Ground state of 16 particles with the Riesz repulsion 1/r² in an annulus

16 identical classical particles are confined to the flat annulus 0.5 ≤ ρ ≤ 1. Each of the 120 pairs adds v = 1/r², with r the straight-line distance. Enclose the lowest energy E₀ over all configurations.

Bounds, including the cost of any other n, are rounded outwards (lower ones down, upper ones up) after allowing for numerical error, which can move even a round value. Gaps come from the printed bounds, and shares of the gap are rounded so that they add up.

The tangent in r² at r = 1.46 gives v ≥ 0.93826 − 0.22009r² (rounded outwards). All points lie in a ball of squared radius 1, so Σ_pairs r² ≤ 256, and E₀ ≥ 56.2. A regular 16-gon at ρ = 1 has the distances 0.39, 0.765, 1.111, 1.414, 1.663, 1.848, 1.962, 2. Unrounded, they give v = 6.57, 1.71, 0.810, 0.500, 0.362, 0.293, 0.260, 0.250, so E₀ ≤ 170.1.

The best of 600 numerical descents (4 mirror lines), with its particles grouped by ρ, and with distances and energies from the unrounded positions:
particles | ρ | azimuths φ (°) | nearest r | Σv within
4 | 0.5 | 45 135 225 315 | 0.536 | 10.000
12 | 1 | 0 29 61 90 119 151 180 209 241 270 299 331 | 0.507 | 71.613
Pairs between rows add 63.747. The total, verified and rounded up, gives E₀ ≤ 145.360.

Let K(x, x′) = Σ_m K_m(ρ, ρ′) cos m(φ − φ′). If each K_m is a positive semidefinite form in a few functions of ρ, then Σ_ij K, with i = j included, is a sum of squares. Subtracting it and sharing the one-body terms among the pairs gives E₀ ≥ 120 min [v − 2K(x, x′) + W(x) + W(x′)] with W = −K(x, x)/15. With functions adapted to the trial configuration above, a semidefinite program picks K at sampled positions, and the minimum is then bounded rigorously on small cells that cover all positions. Its dual, the relaxed optimum, is a pair distribution that no configuration need have. The table gives its (uncertified) particle count and mean ρ in zones cut midway between the rows above. Gaps are relative to 16a|v′(a)| = 124, with a = 0.507 the median nearest distance.
functions for m = 0, 1, … | relaxed optimum | lower bound | gap | seconds
3 1 1 1 1 | 1.01 at 0.5, 14.99 at 1 | 114.3 | 25% | 5.8
3 2 2 1 1 1 1 | 2.66 at 0.5, 13.34 at 1 | 134.7 | 8.6% | 6.9
4 3 3 3 2 2 2 1 1 1 | 3.79 at 0.5, 12.21 at 1 | 144.694 | 0.54% | 8.1
5 4 4 4 4 3 3 3 3 2 2 1 1 1 1 | 3.98 at 0.5, 12.02 at 1 | 145.227 | 0.11% | 6.7
7 6 6 5 5 5 5 5 4 4 4 3 3 3 2 2 2 1 1 1 1 | 4 at 0.5, 12 at 1 | 145.263 | 0.078% | 8.8

A harmonic costs nothing on a thin ring where its own sum vanishes. On the trial's largest row, the unrounded angles give Σ_ij cos m(φ − φ′) = 0, 0, 0, 0.09, 0, 0, 0, 0.33, 0, 0, 0, 142.44, 0, 0 for m = 1 to 14. Of the best kernel's gap of 0.097 (with shares from unrounded values), 51% is the trial's Σ_ij K, led by m = 4 (38%) and m = 8 (11%). Passing from sampled positions to whole cells loses 22%, and the rest is pairs above the minimum.

The number n of particles with ρ < 0.75 is 4 in the trial and 4 in the best kernel's relaxed optimum. Once n is fixed, pairs with two, one or no particles there can have separate minima. For n = 4 a new kernel gives 6 × 0.97619 + 48 × 1.285621 + 66 × 1.17728 ≥ 145.267. One more kernel is made for n = 0 to 3 together and one for n = 5 to 16 together (31 s in all), and each n takes the best bound from any kernel, the earlier ones included:
n | E, at least
0 to 1 | 152.850
2 | 150.125
3 | 146.700
4 | 145.267
5 | 148.164
6 | 152.652
7 to 16 | 156.933
Every ground state thus has n = 4, and any other n costs at least 1.3 more. In all, 145.267 ≤ E₀ ≤ 145.360, a gap of 0.075% against the tangent's 72%.